A sum of squares for three coupled anharmonic coordinates

(a) A particle in three dimensions has H = −∇² + V with V = x⁴/2 + x²y²/2 + 4y⁴ + y²z²/4 + z²/2 (ħ²/2m = 1). E₀ is its lowest energy. Enclose E₀ between a sum of squares and a Gaussian.
(b) As in (a), with V = 4x⁴ + x²y²/2 + 4y⁴ + y²z²/4 + z²/2.
(c) As in (a), with V = 9x⁴ + x²y²/2 + 4y⁴ + y²z²/4 + z²/2.

Bounds are rounded outwards (lower ones down, upper ones up). Gaps and percentages come from the rounded numbers as printed.

(a) For any real vector field W, H = ΣAᵢ†Aᵢ + U with Aᵢ = ∂ᵢ + Wᵢ and U = V + div W − |W|². So E₀ ≥ min U.

W = (2x/3, 2y/3, 2z/3) has div W = 2 and |W|² = 4x²/9 + 4y²/9 + 4z²/9, so
  U = x⁴/2 + x²y²/2 + 4y⁴ + y²z²/4 − 4x²/9 − 4y²/9 + z²/18 + 2
    = (1/2)(x² + y²/2 − 4/9)² + (31/8)(y² − 8/279)² + y²z²/4 + z²/18 + 4766/2511
and E₀ ≥ 4766/2511 > 1.898.

W = (5x/6, 5y/3, 2z/3) has div W = 19/6 and |W|² = 25x²/36 + 25y²/9 + 4z²/9, so
  U = x⁴/2 + x²y²/2 + 4y⁴ + y²z²/4 − 25x²/36 − 25y²/9 + z²/18 + 19/6
    = (1/2)(x² + y²/2 − 25/36)² + (31/8)(y² − 175/558)² + y²z²/4 + z²/18 + 6389/2511
and E₀ ≥ 6389/2511 > 2.544.

Upper bound. Let ψ² be Gaussian with variances (α, β, δ) and mean 0, so that its kinetic energy is 1/(4α) + 1/(4β) + 1/(4δ). Here ⟨V⟩ = 3α²/2 + αβ/2 + 12β² + βδ/4 + δ/2. With α = 2/5, β = 1/5 and δ = 3/5, E₀ ≤ (5/8 + 5/4 + 5/12) + (6/25 + 1/25 + 12/25 + 3/100 + 3/10) = 2029/600 < 3.382.

So 2.544 ≤ E₀ ≤ 3.382, a gap of 25% of the zero-point energy. Numerically (uncertified) E₀ ≈ 3.3203. On the same scale the lower bounds 1.898 and 2.544 miss it by 43% and 23%, and the upper by 1.9%.

(b) W = (2x/3, 2y/3, 2z/3) has div W = 2 and |W|² = 4x²/9 + 4y²/9 + 4z²/9, so
  U = 4x⁴ + x²y²/2 + 4y⁴ + y²z²/4 − 4x²/9 − 4y²/9 + z²/18 + 2
    = 4(x² + y²/16 − 1/18)² + (255/64)(y² − 8/153)² + y²z²/4 + z²/18 + 2722/1377
and E₀ ≥ 2722/1377 > 1.97.

W = (5x/3, 5y/3, 2z/3) has div W = 4 and |W|² = 25x²/9 + 25y²/9 + 4z²/9, so
  U = 4x⁴ + x²y²/2 + 4y⁴ + y²z²/4 − 25x²/9 − 25y²/9 + z²/18 + 4
    = 4(x² + y²/16 − 25/72)² + (255/64)(y² − 50/153)² + y²z²/4 + z²/18 + 4258/1377
and E₀ ≥ 4258/1377 > 3.09.

Upper bound. Here ⟨V⟩ = 12α² + αβ/2 + 12β² + βδ/4 + δ/2. With α = 1/5, β = 1/5 and δ = 3/5, E₀ ≤ (5/4 + 5/4 + 5/12) + (12/25 + 1/50 + 12/25 + 3/100 + 3/10) = 317/75 < 4.23.

So 3.09 ≤ E₀ ≤ 4.23, a gap of 28% of the zero-point energy. Numerically (uncertified) E₀ ≈ 4.138. On the same scale the lower bounds 1.97 and 3.09 miss it by 52% and 25%, and the upper by 2.2%.

(c) W = (2x/3, 2y/3, 2z/3) has div W = 2 and |W|² = 4x²/9 + 4y²/9 + 4z²/9, so
  U = 9x⁴ + x²y²/2 + 4y⁴ + y²z²/4 − 4x²/9 − 4y²/9 + z²/18 + 2
    = 9(x² + y²/36 − 2/81)² + (575/144)(y² − 56/1035)² + y²z²/4 + z²/18 + 3694/1863
and E₀ ≥ 3694/1863 > 1.98.

W = (2x, 5y/3, 2z/3) has div W = 13/3 and |W|² = 4x² + 25y²/9 + 4z²/9, so
  U = 9x⁴ + x²y²/2 + 4y⁴ + y²z²/4 − 4x² − 25y²/9 + z²/18 + 13/3
    = 9(x² − y²/36 − 2/9)² + (575/144)(y² − 208/575)² + x²y² + y²z²/4 + z²/18 + 5807/1725
and E₀ ≥ 5807/1725 > 3.36.

Upper bound. Here ⟨V⟩ = 27α² + αβ/2 + 12β² + βδ/4 + δ/2. With α = 1/6, β = 1/4 and δ = 2/3, E₀ ≤ (3/2 + 1 + 3/8) + (3/4 + 1/48 + 3/4 + 1/24 + 1/3) = 229/48 < 4.78.

So 3.36 ≤ E₀ ≤ 4.78, a gap of 31% of the zero-point energy. Numerically (uncertified) E₀ ≈ 4.654. On the same scale the lower bounds 1.98 and 3.36 miss it by 57% and 28%, and the upper by 2.7%.